Effective mass along ∇x from the ground state's density, in an orthorhombic lattice with space group Pnnm

In the infinite continuum, H = −∇² + (∇²√ρ)/√ρ has ground state √ρ, where

ρ = 1 − 0.2 C₁ + 0.6 C₂ + 0.4 C₃
C₁ = cos x cos y
C₂ = cos x cos z
C₃ = sin x sin y cos z

The coordinates are the phases of the reciprocal basis vectors, in which ∇² = ∂x² + 1.5∂y² + 2∂z². For small k along ∇x the lowest band is φ|k|². Bound φ = m/m*, which is also a mean-field condensate's superfluid fraction at this density.

Bounds are rounded outwards (lower ones down, upper ones up). Percentages come from the printed numbers.

For periodic u, the state √ρ exp(iκ(x + u)) has energy κ²J, where J = ⟨ρ|∇(x + u)|²⟩ is a mean over the cell. The best u is exact to order κ², so φ = min J. Subdividing the cell proves 0.19 ≤ ρ ≤ 1.81, so φ ≥ 0.19. By Cauchy–Schwarz, any conserved current also gives a lower bound. A uniform one gives φ ≥ 1/⟨1/ρ⟩ ≥ 0.84, and straight streamlines (Leggett) the mean of each line's harmonic mean, φ ≥ 0.86. At fixed x, ρ averages to 1, so no u(x) improves on φ ≤ 1.

Any u has a residual r = ∇·ρ∇(x + u), and correcting it would lower J by exactly ⟨r (−∇·ρ∇)⁻¹ r⟩. Replacing ρ there by its extremes puts the minimum between J − R/0.19 and J − R/1.81, where R = ⟨r (−∇²)⁻¹ r⟩. These 14 waves are needed, with −∇²f = tf:

wave | t | mean square
f₁ = sin x cos y | 2.5 | 1/4
f₂ = sin x cos z | 3 | 1/4
f₃ = cos x sin y cos z | 4.5 | 1/8
f₄ = sin y | 1.5 | 1/2
f₅ = sin 2x | 4 | 1/2
f₆ = cos 2x sin y | 5.5 | 1/4
f₇ = sin 2x cos y cos z | 7.5 | 1/8
f₈ = sin 2y cos z | 8 | 1/4
f₉ = sin y cos 2z | 9.5 | 1/4
f₁₀ = sin 2x cos 2y | 10 | 1/4
f₁₁ = cos 2x sin 2y cos z | 12 | 1/8
f₁₂ = sin 2x cos 2z | 12 | 1/4
f₁₃ = cos 2x sin y cos 2z | 13.5 | 1/8
f₁₄ = sin 2x cos 2y cos 2z | 18 | 1/8

∇x·∇C₁ = −f₁, ∇x·∇C₂ = −f₂ and ∇x·∇C₃ = f₃. So u = 0 has r = 0.2 f₁ − 0.6 f₂ + 0.4 f₃ and R = 0.2²×(1/4)/2.5 + 0.6²×(1/4)/3 + 0.4²×(1/8)/4.5 ≈ 0.03844, giving 0.797 ≤ φ ≤ 0.979, which gains nothing from below. Next vary u in f₁, f₂ and f₃.

−∇·(C₁∇f₁) = (1/2) f₅ + (5/4) f₁₀
−∇·(C₂∇f₁) = (7/4) f₇
−∇·(C₃∇f₁) = (3/4) f₈ − (5/4) f₁₁
−∇·(C₁∇f₂) = 2 f₇
−∇·(C₂∇f₂) = (1/2) f₅ + (3/2) f₁₂
−∇·(C₃∇f₂) = −(1/2) f₆ + f₉ − (3/2) f₁₃
−∇·(C₁∇f₃) = (5/4) f₈ + (7/4) f₁₁
−∇·(C₂∇f₃) = (3/8) f₄ + (7/8) f₆ + (11/8) f₉ + (15/8) f₁₃
−∇·(C₃∇f₃) = (1/4) f₅ − (5/8) f₁₀ + (3/4) f₁₂ − (9/8) f₁₄

With coefficients c₁, c₂ and c₃, J = 1 − 0.1 c₁ + 0.3 c₂ − 0.1 c₃ + 0.625 c₁² + 0.75 c₂² + 0.5625 c₃². Near its minimum, u = 0.08 f₁ − 0.2 f₂ + 0.09 f₃ has J ≈ 0.9616 and
r = −0.005 f₃ − 0.02025 f₄ + 0.059 f₅ − 0.08725 f₆ − 0.164 f₇ − 0.0015 f₈ + 0.00575 f₉ + 0.0425 f₁₀ + 0.0715 f₁₁ + 0.153 f₁₂ − 0.22125 f₁₃ + 0.0405 f₁₄.
Then R ≈ 0.00242 (its largest parts being 20% from f₁₂, 19% from f₁₃ and 19% from f₇), so 0.948 ≤ φ ≤ 0.961. The best u has the symmetry of ∇x·∇ρ, and all such waves up to a cutoff give:

symmetrized waves in u | J ≤ | φ ≥ | φ ≤ | width/(1 − φ) | time
5 with t ≤ 4.5 | 0.9610 | 0.9508 | 0.9600 | 22% | 1 ms
11 with t ≤ 9.5 | 0.9602 | 0.9536 | 0.9595 | 14% | 4 ms
25 with t ≤ 16.5 | 0.95877 | 0.95789 | 0.95868 | 1.9% | 1 ms
57 with t ≤ 28.5 | 0.95856 | 0.95842 | 0.95854 | 0.29% | 5 ms
129 with t ≤ 51 | 0.958518 | 0.958504 | 0.958517 | 0.031% | 3 ms
285 with t ≤ 89.5 | 0.95851376 | 0.95851301 | 0.95851369 | 0.0016% | 20 ms

So 1.04328191 ≤ m*/m ≤ 1.04328266. Second order in ρ − 1 gives 1 − 0.03844, which is provably too high, by about 7.3% of 1 − φ. Along ∇y, φ lies in [0.9863, 0.9864], so that direction is lighter. Along ∇z, φ lies in [0.9250, 0.9251], so that direction is heavier.

Changing the modulation gives:

ρ | second order | certified φ
1 − 0.1 C₁ + 0.3 C₂ + 0.2 C₃ | 0.9904 | [0.9902, 0.9903]
1 + 0.6 C₂ + 0.4 C₃ | 0.9656 | [0.9634, 0.9635]
1 − 0.2 C₁ + 0.4 C₃ | 0.9916 | [0.9914, 0.9915]
1 − 0.2 C₁ + 0.6 C₂ | 0.9660 | [0.9639, 0.9640]